Ground-state positivity for a cluster–Ising model on the complete bipartite graph of 2 + 3 sites

Each site has a spin ½ with Pauli matrices X, Y, Z, and a string is a product of these. Without a trial state, bound ⟨O⟩ from below in every ground state, for
  (a) H = −X₁Z₃Z₄Z₅ − X₂Z₃Z₄Z₅ − Z₁Z₂X₃ − Z₁Z₂X₄ − Z₁Z₂X₅ − Z₁Z₃ − 2Z₁Z₄ − Z₁Z₅ − Z₂Z₃ − Z₂Z₄ − 2Z₂Z₅
    O = Z₁Z₂X₃
  (b) H = −3X₁Z₃Z₄Z₅ − 3X₂Z₃Z₄Z₅ − 3Z₁Z₂X₃ − 3Z₁Z₂X₄ − 3Z₁Z₂X₅ − 4Z₁Z₃ − Z₁Z₄ − 4Z₁Z₅ − 4Z₂Z₃ − 2Z₂Z₄ − 4Z₂Z₅
    O = X₂Z₃Z₄Z₅

Lower bounds are rounded down. Percentages come from the rounded numbers as printed.

(a) No operator A can lower a ground state's energy E₀, so ⟨A†[H, A]⟩ = ⟨A†(H − E₀)A⟩ ≥ 0. Write Re for the Hermitian part. Squares have nonnegative means in any state. Take
  A₁ = 2Z₃ − iZ₁Z₂Y₃
    [H, A₁] = 4iZ₁Z₂Y₃ − 2Z₃ + 2Z₂X₃ + 2Z₁X₃
    Re(A₁†[H, A₁]) = −8 + 10Z₁Z₂X₃ + 2Z₁Z₃ + 2Z₂Z₃
  A₂ = 9X₁ + 4iY₁Z₂X₃ + 4iY₁Z₃ − 4X₁Z₂Z₃
    A₂†A₂ = 129 − 72Z₁Z₂X₃ − 72Z₁Z₃ − 72Z₂Z₃ + 32Z₁Z₂
Let W = 36Re(A₁†[H, A₁]) + A₂†A₂, and compare it with O term by term:
operator | coefficient in W | in 288·O
Z₁Z₂X₃ | 36·10 − 72 = 288 | 288
Z₁Z₃ | 36·2 − 72 = 0 | 0
Z₂Z₃ | 36·2 − 72 = 0 | 0
Z₁Z₂ | 32 | 0
1 | 36·(−8) + 129 = −159 | 0
So 288·O = W + 159 − 32Z₁Z₂. As ⟨W⟩ ≥ 0 and no string's mean exceeds 1 in size, ⟨O⟩ ≥ (159 − 32)/288 = 127/288 ≥ 0.4409.

Numerically (uncertified) the mean is 0.495, of which the bound proves 89%.

(b) Take
  A₁ = 4Z₂ − iY₂Z₃Z₄Z₅
    [H, A₁] = 24iY₂Z₃Z₄Z₅ − 6Z₂ + 8X₂Z₄Z₅ + 4X₂Z₃Z₅ + 8X₂Z₃Z₄
    Re(A₁†[H, A₁]) = −48 + 102X₂Z₃Z₄Z₅ + 8Z₂Z₃ + 4Z₂Z₄ + 8Z₂Z₅
  A₂ = 10Y₂ + 3iZ₂Z₃Z₄Z₅ − 4iX₂Z₃ − 2iX₂Z₄ − 4iX₂Z₅
    A₂†A₂ = 145 − 60X₂Z₃Z₄Z₅ − 80Z₂Z₃ − 40Z₂Z₄ − 80Z₂Z₅ + 16Z₃Z₄ + 32Z₃Z₅ + 16Z₄Z₅
Let W = 10Re(A₁†[H, A₁]) + A₂†A₂:
operator | in W | in 960·O
X₂Z₃Z₄Z₅ | 10·102 − 60 = 960 | 960
Z₂Z₃ | 10·8 − 80 = 0 | 0
Z₂Z₄ | 10·4 − 40 = 0 | 0
Z₂Z₅ | 10·8 − 80 = 0 | 0
Z₃Z₄ | 16 | 0
Z₃Z₅ | 32 | 0
Z₄Z₅ | 16 | 0
1 | 10·(−48) + 145 = −335 | 0
So 960·O = W + 335 − 16Z₃Z₄ − 32Z₃Z₅ − 16Z₄Z₅. Thus ⟨O⟩ ≥ (335 − 16 − 32 − 16)/960 = 271/960 ≥ 0.2822.

Numerically the mean is 0.410, of which the bound proves 69%.